Casimir bounds for Fe₁₂ as a pentagonal trapezohedron

All 12 sites are Fe³⁺ (s = 5/2). H = Σ J Sᵢ·Sⱼ over 20 bonds (model values, cm⁻¹):
J = 30 on 1–11, 2–12, 3–11, 4–12, 5–11, 6–12, 7–11, 8–12, 9–11, 10–12
J = 10 on 1–2, 1–10, 2–3, 3–4, 4–5, 5–6, 6–7, 7–8, 8–9, 9–10
Bound E₀, the lowest of its 2.2×10⁹ energies, by splitting H into solvable pieces.

Bounds are rounded outwards (lower ones down, upper ones up). Gaps, the slack and its shares come from the printed numbers.

If H is a sum of pieces, E₀ is at least the sum of their lowest eigenvalues. S(A) sums the spins on the sites A, so S(A)² = Σ s(s+1) + 2Σ Sᵢ·Sⱼ. Two such spins of sizes a and b, coupled to c (written a ⊗ b → c), have S(A)·S(B) = [c(c+1) − a(a+1) − b(b+1)]/2. Images are under the 20 symmetries generated by (2 10)(3 9)(4 8)(5 7) and (1 2 3 4 5 6 7 8 9 10)(11 12).

Minimizing each bond, E₀ ≥ −10×10×(5/2)×(5/2 + 1) − 10×30×(5/2)×(5/2 + 1) = −3500. That would need S₁₁·S(1,3,5,7,9) = −5×8.75 = −43.75, below its minimum −33.75.

A star is a site with some of its neighbours. A linear program shares the couplings among stars:
  25 S₁₁·S(1,3,5,7,9) ≥ −25×(5/2)×(25/2 + 1) = −843.75; likewise S₁₂·S(2,4,6,8,10)
  5 S₁·S(2,10,11) ≥ −5×(5/2)×(15/2 + 1) = −106.25 [10 images]
Pairs in several pieces get their full J: 2×5 = 10 on 1–2; 25 + 5 = 30 on 1–11 (and pairs equivalent by symmetry). So E₀ ≥ −2×843.75 − 10×106.25 = −2750. Bicliques such as S(1,3)·S(2,11) gain nothing.

Any state's mean energy bounds E₀ from above. A collinear state with 2, 4, 6, 8, 10, 11 down satisfies every bond and gives −10×187.5 − 10×62.5 = −2500. In a coupled state Sᵢ acts as gᵢS(A) (projection theorem), with g = 1 at first. Joining A to B adds the energy K times the product S(A)·S(B), where K = Σ J gᵢgⱼ over the bonds between them:
  Align S(1,3,5,7,9) to 25/2: g = 1/5.
  Align S(2,4,6,8,10) to 25/2: g = 1/5.
  S(2,4,6,8,10) with S₁₂, 25/2 ⊗ 5/2 → 10: product (110 − 168.75 − 8.75)/2 = −33.75, K = 5×30×(1/5) = 30, energy −1012.5; g scales by (168.75 − 33.75)/110 = 27/22 and −5/22.
  S(2,4,6,8,10,12) with S₁₁, 10 ⊗ 5/2 → 25/2: product (168.75 − 110 − 8.75)/2 = 25, K = 0, energy 0; g scales by (110 + 25)/168.75 = 4/5 and 1/5.
  S(1,3,5,7,9) with S(2,4,6,8,10,11,12), 25/2 ⊗ 25/2 → 0: product (0 − 168.75 − 168.75)/2 = −168.75, K = 10×10×(54/275)×(1/5) + 5×30×(1/5)×(1/5) = 546/55, energy −36855/22.
So E₀ ≤ −1012.5 − 36855/22 = −29565/11, with S = 0.

method | certified E₀ | relative gap to −2704.2
20 bonds | ≥ −3500.0 | 29%
+ 92 stars | ≥ −2750.0 | 1.7%
+ 10 bicliques | ≥ −2750.0 | 1.7%
+ mixtures of S(A)², S(B)², S(A)·S(B) on pairs, ≤ 6 connected sites, stars or bicliques (<0.1 s) | ≥ −2750.0 | 1.7%
SDP, ⟨O†O⟩ ≥ 0 for O linear in the spins (8 moments, <0.1 s) | ≥ −3500.1 | 29%
SDP, O quadratic (155 moments, 0.1 s) | ≥ −2705.4 | 0.044%
collinear | ≤ −2500.0 | 7.6%
coupled | ≤ −2687.7 | 0.61%
matrix-product state (80 multiplets kept, S = 0, 2 s) | ≤ −2704.2 | 0

Uncertified ⟨Sᵢ·Sⱼ⟩, averaged over images, in the matrix-product state (coupled state in brackets): −6.90 (−6.63) on 1–2, −6.72 (−6.75) on 1–11. The last split's slack, −2704.2 + 2750 = 45.8, divides among its pieces by how far their means in that state (from unrounded correlations) exceed their minima:
piece | mean | minimum | share with images
5 S₁·S(2,10,11) | −102.55 | −106.25 | 81%
25 S₁₁·S(1,3,5,7,9) | −839.4 | −843.75 | 19%